A lower bound worked in full for H₂NBH, (3e, 3o)

The model geometry is planar Cs, with these bond lengths in Å: B–N 1.38; B–H1 1.20; N–H2 1.01; N–H3 1.01. Angles: H2–N–B 123°, H3–N–B 123°, H1–B–N 124°. Dihedral: H2–N–B–H1 0°. H is the Coulomb Hamiltonian of 3 electrons in the 3 natural orbitals of a ²A′ CASSCF/def2-SVP solution, with 6 inner orbitals (6 a′) kept full.

Orbitals (Cs labels; main atomic weights):
1 (a″): π(B–N); N 2p 81%, B 2p 18%
2 (a′): on B; B 2p 70%, B 2s 25%
3 (a″): π*(B–N); B 2p 62%, N 2p 17%, non-valence 21%

With E_pq = Σ_σ a†_pσ a_qσ, and leaving out the constant energy of the nuclei and inner orbitals, H = Σ h_pq E_pq + ½ Σ (pq|rs)(E_pq E_rs − δ_qr E_ps). The integrals below, rounded to whole millihartrees (mEh), define this finite model, whose lower bounds say nothing about the continuum. Those not related to them by permutation symmetry are zero.
h₁₁ = −1307, h₂₂ = −919, h₃₃ = −723, h₁₃ = −126
(11|11) = 563, (22|22) = 491, (33|33) = 495, (11|22) = 299, (11|33) = 500, (22|33) = 344
(12|12) = 6, (13|13) = 134, (23|23) = 21
(11|13) = 146, (12|23) = −9, (13|22) = −30, (13|33) = 105

Enclose its lowest doublet energy E by a trial state and a certificate short enough to check.

Energy bounds are rounded outwards (lower ones down, upper ones up), and floors on eigenvalues and the certificate's constant are rounded down. Gaps come from the printed energies.

The determinant Φ with occupations |210⟩ has E₀ = 2h₁₁ + h₂₂ + (11|11) + 2(11|22) − (12|12) = −2378. These orthogonal functions have its spin:
E₃₁²Φ/2, with coupling to Φ (13|13) = 134, lies −2h₁₁ + 2h₃₃ − (11|11) + (33|33) − 2(11|22) + 2(22|33) + (12|12) − (23|23) = 1175 above it
On Φ and these, H − E₀ has the lower triangle [0; 134, 1175]. The coefficients 1, −0.11 give E ≤ −2378 − 15.2625/1.0121 ≤ −2393.08. Full CI, which is numerically exact, gives E ≤ −2393.406, so the correlation energy E₀ − E is 15.406 mEh.

On 3 electrons, H is a sum over pairs of K = (h + h′)/2 + v, where h and h′ act on the pair's two electrons and v is their repulsion. A doublet has on average 1.5 singlet and 1.5 triplet pairs. Each costs at least K's lowest eigenvalue for its spin (the D condition). The normalized pair 11 has 2×(−1307)/2 + 563 = −744.0, and 12 has (−1307 − 919)/2 + 299 ± 6. Here are K's blocks, as rounded lower triangles, each with a floor on its eigenvalues that was proved by exact elimination.
Singlet 11, 13, 22, 33: [−744.0; 117.4, −381.0; 6.0, −12.7, −428.0; 134.0, 59.4, 21.0, −228.0] ≥ −801.3
Singlet 12, 23: [−808.0; −102.0, −456.0] ≥ −835.5
Triplet 12, 23: [−820.0; 84.0, −498.0] ≥ −840.6
Triplet 13: −649.0
So E ≥ −1.5×835.5 − 1.5×840.6 ≥ −2514.2, a gap of 784% of the correlation energy.

Holes give the Q condition. The full shell has the Fock elements F₁₁ = −1307 + 563 + 2×299 − 6 + 2×500 − 134 = 714, F₂₂ = −919 + 491 + 2×299 − 6 + 2×344 − 21 = 831, F₃₃ = −723 + 495 + 2×500 − 134 + 2×344 − 21 = 1305 and F₁₃ = 74, and the energy tr(h + F) = −99. Its 3 holes have −F for h and the same repulsion, and form 1.5 singlet and 1.5 triplet pairs.
Singlet 11, 13, 22, 33: [−151.0; 154.1, −375.5; 6.0, −12.7, −340.0; 134.0, 96.2, 21.0, −810.0] ≥ −846.9
Singlet 12, 23: [−467.5; −76.0, −703.0] ≥ −725.4
Triplet 12, 23: [−479.5; 58.0, −745.0] ≥ −757.2
Triplet 13: −643.5
So E ≥ −99 − 1.5×846.9 − 1.5×757.2 ≥ −2505.2, a gap of 726%.

Subtracting squares first does better. Let γ_pq = ⟨E_pq⟩ and Γ_pq,rs = Σ_στ ⟨a†_pσ a†_qτ a_sτ a_rσ⟩ = Γ_qp,sr = Γ_rs,pq in a real state, so that ⟨H⟩ = Σ h_pq γ_pq + ½ Σ (pr|qs) Γ_pq,rs. ‖B‖² is ⟨B†B⟩ summed over any spin components, P†_pq = a†_p↑a†_q↓ + a†_q↑a†_p↓ (one term if p = q), and σ_pq = a†_p σ a_q with Pauli's matrices.
s₁ = ‖P†₁₁ + 0.69P†₁₃ + 0.11P†₃₃‖² = 1.9643 − 1.4761γ₁₁ − 0.4882γ₃₃ − 1.5318γ₁₃ + 0.5Γ₁₁,₁₁ + 0.4761Γ₁₃,₁₃ + 0.4761Γ₁₃,₃₁ + 0.00605Γ₃₃,₃₃ + 1.38Γ₁₁,₁₃ + 0.11Γ₁₁,₃₃ + 0.1518Γ₁₃,₃₃
s₂ = ‖σ₁₃ − 0.11σ₃₁ + 0.03σ₂₂‖² = 0.0363γ₁₁ + 0.0027γ₂₂ + 3γ₃₃ − 2.0242Γ₁₃,₁₃ − 1.0121Γ₁₃,₃₁ − 0.0027Γ₂₂,₂₂ + 0.66Γ₁₁,₃₃ − 0.1068Γ₁₂,₂₃ − 0.0534Γ₁₂,₃₂

In ⟨H⟩ − 229.2s₁ − 140.9s₂, these coefficients change:
constant: −1.9643×229.2 ≥ −450.22
γ₁₁: −1307 + 1.4761×229.2 − 0.0363×140.9 ≈ −973.79
γ₂₂: −919 − 0.0027×140.9 ≈ −919.38
γ₃₃: −723 + 0.4882×229.2 − 3×140.9 ≈ −1033.8
γ₁₃: −252 + 1.5318×229.2 ≈ 99.09
Γ₁₁,₁₁: 281.5 − 0.5×229.2 = 166.9
Γ₁₃,₁₃: 500 − 0.4761×229.2 + 2.0242×140.9 ≈ 676.09
Γ₁₃,₃₁: 134 − 0.4761×229.2 + 1.0121×140.9 ≈ 167.48
Γ₂₂,₂₂: 245.5 + 0.0027×140.9 ≈ 245.88
Γ₃₃,₃₃: 247.5 − 0.00605×229.2 ≈ 246.11
Γ₁₁,₁₃: 292 − 1.38×229.2 ≈ −24.3
Γ₁₁,₃₃: 134 − 0.11×229.2 − 0.66×140.9 ≈ 15.79
Γ₁₂,₂₃: −18 + 0.1068×140.9 ≈ −2.95
Γ₁₂,₃₂: −60 + 0.0534×140.9 ≈ −52.48
Γ₁₃,₃₃: 210 − 0.1518×229.2 ≈ 175.21
Sharing each, unrounded, among its equal moments gives new integrals, and a new K.
Singlet 11, 13, 22, 33: [−639.99; 17.85, −160.23; 6.00, −12.73, −427.62; 15.79, 158.92, 21.00, −541.58] ≥ −642.68
Singlet 12, 23: [−641.59; −2.94, −611.59] ≥ −641.88
Triplet 12, 23: [−653.59; −0.01, −653.59] ≥ −653.61
Triplet 13: at least −495.20
So E ≥ −450.22 − 1.5×642.68 − 1.5×653.61 ≥ −2394.66, a gap of 8.1%, and with the short trial state −2394.66 ≤ E ≤ −2393.08.

What each square buys, with the weights optimized afresh each time:
square | E ≥ with those up to it | E ≥ with all but it
s₁ | −2409.8 | −2514.1
s₂ | −2394.7 | −2409.8

A semidefinite program over all squares of aa, a†a† and a†a (DQG) certifies −2393.624 (a gap of 1.4%, in 0.02 s). Adding T1 and T2′, the sums of two squares of cubic operators whose three-electron terms cancel, gives −2393.407 (exact but for rounding).